Choosing moments to bound the energy of 4-vinylbiphenyl in the Hubbard model

The molecule is C₁₄H₁₂, with the SMILES C=Cc1ccc(-c2ccccc2)cc1. Its 14 carbons, numbered in that order, have one π orbital each, and the 15 bonds are 1–2–…–12, 13–14, 3–14, 6–13 and 7–12. The Hamiltonian is H = −t Σ hᵢⱼ + U Σ nᵢ↑nᵢ↓, where hᵢⱼ = Σσ (c†ᵢσ cⱼσ + h.c.) hops along a bond. Here t = 1 and U = 4, so energies are in units of t.

E₀ is the lowest energy of this finite lattice model with 14 π electrons. Which of 10 families of constraints raise a lower bound on it most?

Bounds are rounded outwards (lower ones down, upper ones up), and in the table of candidates, shares between 1.5% and 2% are rounded down. Unless stated otherwise, gaps and percentages come from the printed numbers.

The Hückel levels are ±2.3073, ±2, ±1.5356, ±1 (three times) and ±0.5645, so 14 free electrons close a shell below a gap of 1.1290, at a total of −18.81. With the interaction, the best determinant found, which breaks spin symmetry with |n↑ − n↓| up to 0.87, gives E₀ ≤ −6.9709, and a matrix-product state of bond dimension 200 gives E₀ ≤ −8.7366. Their difference, 1.7657, serves as the correlation energy.

A ground state makes the matrix ⟨A†B⟩ positive semidefinite for A, B in any list of operators, and has ⟨A†(Σnᵢ − 14)⟩ = 0, so the least ⟨H⟩ under these conditions is a lower bound. The first list has 1, cᵢσ, nᵢ, nᵢ↑nᵢ↓, cᵢ↑cᵢ↓, the spins Sᵢ and their adjoints. Averaging over spin rotations, particle–hole conjugation and the four permutations of the atoms that preserve H leaves 241 unknown moments, and the bound is −18.8147, which up to rounding is no better than dropping the interaction. No state has the optimal moments found. They make atom 2 empty, single and double with probabilities p₀ = 0.000, p₁ = 1.000 and p₂ = 0.000, for which Cauchy–Schwarz limits √(⟨h₁₂⟩² + ⟨h₂₃⟩²) to √(8p₁)(√p₀ + √p₂) = 0.00, yet they have √(1.814² + 0.824²) = 1.99.

At atom 3 the equations of motion are
  [c₃↑, H] = −c₂↑ − c₄↑ − c₁₄↑ + 4n₃↓c₃↑,
  [n₃↓c₃↑, H] = 4n₃↓c₃↑ − (n₃↓c₂↑ − S⁻₃c₂↓ + c†₂↓c₃↑c₃↓) − (n₃↓c₄↑ − S⁻₃c₄↓ + c†₄↓c₃↑c₃↓) − (n₃↓c₁₄↑ − S⁻₃c₁₄↓ + c†₁₄↓c₃↑c₃↓).
They suggest some of these 10 candidates, each taken together with adjoints, spin-rotated images and i ↔ j:
- Hubbard operators: nᵢ↓cᵢ↑ on the 14 atoms
- hops: Σσ c†ᵢσ cⱼσ on the 15 bonds
- spin-flip hops: c†ᵢ↑cⱼ↓ on the 15 bonds
- spin-dressed electrons: Sᶻᵢcⱼ↑ + S⁻ᵢcⱼ↓ on the 15 bonds
- charge-dressed electrons: nᵢcⱼ↑ on the 15 bonds
- exchange operators: Sᵢ·Sⱼ on the 15 bonds
- spin-dressed Hubbard operators: Sᶻᵢ(nⱼ↓ − ½)cⱼ↑ + S⁻ᵢ(nⱼ↑ − ½)cⱼ↓ on the 15 bonds
- distant spin dressings: Sᶻᵢcₖ↑ + S⁻ᵢcₖ↓ on the 19 pairs i, k two bonds apart
- distant hops: c†ᵢσ cₖσ′ on the 19 pairs i, k two bonds apart
- two-site density matrices: ρ ⪰ 0 on the 15 bonds

Each round tries every candidate left. The table gives the share of the remaining gap that it closes, and the best is kept. A row ends when its family is kept. We stop after six rounds. Figures for sets whose bounds aren't printed use unrounded values.

candidate | round 1 | round 2 | round 3 | round 4 | round 5 | round 6
Hubbard operators | 88%
hops | 49% | 0% | 0% | <0.1% | 0% | 1%
spin-flip hops | 3% | 0% | 9% | 1% | 1% | 1%
spin-dressed electrons | 0% | 52%
charge-dressed electrons | 64% | 21% | 4% | 5% | 4%
exchange operators | 0% | 0% | 0% | 0% | 0.3% | 0.3%
spin-dressed Hubbard operators | 0% | 31% | 25% | 44%
distant spin dressings | 0% | 20% | 39%
distant hops | 0% | 0% | 13% | 0.1% | <0.1% | <0.1%
two-site density matrices | 37% | 0% | 0% | 0% | 1.9% | 3%

round | added | moments | largest block | seconds for the kept set | E₀ ≥ | gap/correlation energy
1 | Hubbard operators | 312 | 20 | 0.1 | −9.9483 | 69%
2 | spin-dressed electrons | 562 | 38 | 0.3 | −9.3231 | 33%
3 | distant spin dressings | 1079 | 58 | 1.5 | −9.0952 | 20%
4 | spin-dressed Hubbard operators | 1631 | 76 | 3.4 | −8.9387 | 11%
5 | charge-dressed electrons | 2311 | 94 | 7.6 | −8.9314 | 11%
6 | two-site density matrices | 2311 | 94 | 8.2 | −8.9247 | 11%

The spin-dressed electrons work together with the Hubbard operators: they raise the bound by under 0.001 in round 1, but by 0.6252 in round 2. Once the Hubbard operators are in, the gain from charge-dressed electrons falls from 6.403 to 0.255. Leaving one family out of the final set multiplies its gap by 7.5 (Hubbard operators), 1.70 (spin-dressed electrons), 1.69 (distant spin dressings), 1.82 (spin-dressed Hubbard operators), 1.05 (charge-dressed electrons) and 1.04 (two-site density matrices).

Here are some uncertified moments of the optima found, beside the symmetry-averaged trial state's. Spin correlations are left out where the energy needn't fix them yet.

moment | round 1 | round 2 | round 6 | trial state
⟨n₁↑n₁↓⟩ | 0.062 | 0.069 | 0.073 | 0.075
⟨n₂↑n₂↓⟩ | 0.093 | 0.097 | 0.099 | 0.097
⟨n₃↑n₃↓⟩ | 0.110 | 0.117 | 0.126 | 0.128
⟨n₄↑n₄↓⟩ | 0.090 | 0.100 | 0.108 | 0.112
⟨n₅↑n₅↓⟩ | 0.091 | 0.100 | 0.108 | 0.112
⟨h₁₂⟩ | 1.254 | 1.277 | 1.300 | 1.337
⟨h₂₃⟩ | 0.863 | 0.767 | 0.706 | 0.638
⟨h₃₄⟩ | 0.951 | 0.962 | 0.975 | 0.995
⟨h₄₅⟩ | 1.107 | 1.096 | 1.101 | 1.080
⟨h₅₆⟩ | 0.964 | 0.966 | 0.979 | 1.002
⟨S₁·S₂⟩ | – | −0.543 | −0.540 | −0.563
⟨S₂·S₃⟩ | – | −0.245 | −0.165 | −0.125
⟨S₃·S₄⟩ | – | −0.333 | −0.288 | −0.283
⟨S₄·S₅⟩ | – | −0.404 | −0.371 | −0.338

The mean occupations per one-electron orbital, each rounded on its own, are:

level | round 1 | round 2 | round 6 | trial state
−2.3073 | 1.917 | 1.879 | 1.871 | 1.865
−2.0000 | 1.894 | 1.860 | 1.857 | 1.845
−1.5356 | 1.838 | 1.820 | 1.821 | 1.803
−1.0000 | 1.707 | 1.725 | 1.733 | 1.736
−0.5645 | 1.492 | 1.576 | 1.593 | 1.652
0.5645 | 0.508 | 0.424 | 0.407 | 0.348
1.0000 | 0.293 | 0.275 | 0.267 | 0.264
1.5356 | 0.162 | 0.180 | 0.179 | 0.197
2.0000 | 0.106 | 0.140 | 0.143 | 0.155
2.3073 | 0.082 | 0.121 | 0.129 | 0.135

With the multipliers checked in interval arithmetic, the families kept give −8.9247 ≤ E₀ ≤ −8.7366. For other values of U, here is the bracket with the first list and Hubbard operators, and the share of it that one more family closes.

U | 1 | 2 | 8 | 16
E₀ ≤ | −15.558 | −12.793 | −4.905 | −2.543
E₀ ≥ | −15.704 | −13.291 | −6.380 | −3.567
hops | 0% | 0% | 0% | 0%
spin-flip hops | 0% | 0% | 0% | 0%
spin-dressed electrons | 55% | 56% | 52% | 55%
charge-dressed electrons | 28% | 25% | 20% | 17%
exchange operators | 0% | 0% | 0% | 0%
spin-dressed Hubbard operators | 25% | 26% | 48% | 58%
distant spin dressings | 25% | 23% | 17% | 10%
distant hops | 0% | 0% | 0% | 0%
two-site density matrices | 0% | 0% | 0% | 0%